Three spins coupled to one boson mode

X and Z are Pauli matrices, a string is a product of them, and a annihilates a boson. Enclose the lowest eigenvalue E₀ of
  (a) H = −X₁ − 2X₂ − 2X₃ + a†a + (a + a†)(Z₁ + Z₂ + 2Z₃)
  (b) H = −X₁ − 4X₂ − 3X₃ + a†a + (a + a†)(Z₁ + 2Z₂ + Z₃)
  (c) H = −3X₁ − 3X₂ − 3X₃ + a†a + (a + a†)(2Z₁ + 2Z₂ + Z₃)
  (d) H = −X₁ − X₂ − X₃ + a†a + (a + a†)(Z₁ + Z₂ + 2Z₃)

Bounds are rounded outwards (lower ones down, upper ones up). Percentages come from the rounded numbers as printed.

(a) A mode of frequency ω that couples to a spin operator Q has ωa†a + (a + a†)Q = ω(a + Q/ω)†(a + Q/ω) − Q²/ω. The first term is nonnegative, and is dropped. Here Q²/ω is
  (Z₁ + Z₂ + 2Z₃)²/1 = 6 + 2Z₁Z₂ + 4Z₁Z₃ + 4Z₂Z₃, for a
so H ≥ −6 + K, with K = −X₁ − 2X₂ − 2X₃ − 2Z₁Z₂ − 4Z₁Z₃ − 4Z₂Z₃. On any set of mutually anticommuting strings P, Σ⟨P⟩² ≤ 1, because the operator Σ⟨P⟩P has the mean Σ⟨P⟩² and squares to that same number. These inequalities can be added with weights. The weighted sets
  1 × {X₁, Z₁Z₂}
  2 × {X₃, Z₁Z₃}
  2 × {X₂, Z₂Z₃}
add up to ⟨X₁⟩² + 2⟨X₂⟩² + 2⟨X₃⟩² + ⟨Z₁Z₂⟩² + 2⟨Z₁Z₃⟩² + 2⟨Z₂Z₃⟩² ≤ 5. By Cauchy–Schwarz, with each squared coupling divided by its coefficient in that sum,
  ⟨K⟩² ≤ 5·(1 + 4/2 + 4/2 + 4 + 16/2 + 16/2) = 125,
so E₀ ≥ −6 − 5√5 ≥ −17.1804.

For an upper bound, give the spins (⟨Z⟩, ⟨X⟩) = (1, 0), (0.96, 0.28), (1, 0), so that ⟨Q⟩ is 3.96 for a. A coherent state with a = −⟨Q⟩/ω adds −⟨Q⟩²/ω, and ⟨H⟩ = −2·0.28 − 15.6816 = −16.2416.

Hence −17.1804 ≤ E₀ ≤ −16.2416, a gap of 5.8% of the trial energy's depth below the mean over all spin states with no bosons (at 0). Numerically (uncertified) E₀ ≈ −16.4426, so the lower bound has 79% of the slack.

(b) Here Q²/ω is
  (Z₁ + 2Z₂ + Z₃)²/1 = 6 + 4Z₁Z₂ + 2Z₁Z₃ + 4Z₂Z₃, for a
so H ≥ −6 + K, with K = −X₁ − 4X₂ − 3X₃ − 4Z₁Z₂ − 2Z₁Z₃ − 4Z₂Z₃. The weighted sets
  2 × {X₁, Z₁Z₂}
  4 × {X₂, Z₁Z₂}
  3 × {X₃, Z₁Z₃}
  3 × {X₂, Z₂Z₃}
  3 × {X₃, Z₂Z₃}
add up to 2⟨X₁⟩² + 7⟨X₂⟩² + 6⟨X₃⟩² + 6⟨Z₁Z₂⟩² + 3⟨Z₁Z₃⟩² + 6⟨Z₂Z₃⟩² ≤ 15. By Cauchy–Schwarz,
  ⟨K⟩² ≤ 15·(1/2 + 16/7 + 9/6 + 16/6 + 4/3 + 16/6) = 1150/7,
so E₀ ≥ −18.8174.

For an upper bound, give the spins (⟨Z⟩, ⟨X⟩) = (−1, 0), (−0.96, 0.28), (−0.96, 0.28), so that ⟨Q⟩ is −3.88 for a. Then ⟨H⟩ = −4·0.28 − 3·0.28 − 15.0544 = −17.0144.

Hence −18.8174 ≤ E₀ ≤ −17.0144, a gap of 11% of the trial energy's depth below the mean over all spin states with no bosons (at 0). Numerically E₀ ≈ −17.1342, so the lower bound has 93% of the slack.

(c) Here Q²/ω is
  (2Z₁ + 2Z₂ + Z₃)²/1 = 9 + 8Z₁Z₂ + 4Z₁Z₃ + 4Z₂Z₃, for a
so H ≥ −9 + K, with K = −3X₁ − 3X₂ − 3X₃ − 8Z₁Z₂ − 4Z₁Z₃ − 4Z₂Z₃. The weighted sets
  4 × {X₁, Z₁Z₂}
  2 × {X₂, Z₁Z₂}
  3 × {X₃, Z₁Z₃}
  2 × {X₂, Z₂Z₃}
  1 × {X₃, Z₂Z₃}
add up to 4⟨X₁⟩² + 4⟨X₂⟩² + 4⟨X₃⟩² + 6⟨Z₁Z₂⟩² + 3⟨Z₁Z₃⟩² + 3⟨Z₂Z₃⟩² ≤ 12. By Cauchy–Schwarz,
  ⟨K⟩² ≤ 12·(9/4 + 9/4 + 9/4 + 64/6 + 16/3 + 16/3) = 337,
so E₀ ≥ −9 − √337 ≥ −27.3576.

For an upper bound, give the spins (⟨Z⟩, ⟨X⟩) = (−0.96, 0.28), (−0.96, 0.28), (−0.96, 0.28), so that ⟨Q⟩ is −4.8 for a. Then ⟨H⟩ = −3·0.28 − 3·0.28 − 3·0.28 − 23.04 = −25.56.

Hence −27.3576 ≤ E₀ ≤ −25.56, a gap of 7.0% of the trial energy's depth below the mean over all spin states with no bosons (at 0). Numerically E₀ ≈ −25.9043, so the lower bound has 81% of the slack.

(d) Here Q²/ω is
  (Z₁ + Z₂ + 2Z₃)²/1 = 6 + 2Z₁Z₂ + 4Z₁Z₃ + 4Z₂Z₃, for a
so H ≥ −6 + K, with K = −X₁ − X₂ − X₃ − 2Z₁Z₂ − 4Z₁Z₃ − 4Z₂Z₃. The weighted sets
  3 × {X₁, Z₁Z₂}
  2 × {X₁, Z₁Z₃}
  4 × {X₃, Z₁Z₃}
  5 × {X₂, Z₂Z₃}
  1 × {X₃, Z₂Z₃}
add up to 5⟨X₁⟩² + 5⟨X₂⟩² + 5⟨X₃⟩² + 3⟨Z₁Z₂⟩² + 6⟨Z₁Z₃⟩² + 6⟨Z₂Z₃⟩² ≤ 15. By Cauchy–Schwarz,
  ⟨K⟩² ≤ 15·(1/5 + 1/5 + 1/5 + 4/3 + 16/6 + 16/6) = 109,
so E₀ ≥ −6 − √109 ≥ −16.4404.

For an upper bound, give the spins (⟨Z⟩, ⟨X⟩) = (−1, 0), (−1, 0), (−1, 0), so that ⟨Q⟩ is −4 for a. Then ⟨H⟩ = −16.

Hence −16.4404 ≤ E₀ ≤ −16, a gap of 2.8% of the trial energy's depth below the mean over all spin states with no bosons (at 0). Numerically E₀ ≈ −16.1585, so the lower bound has 64% of the slack.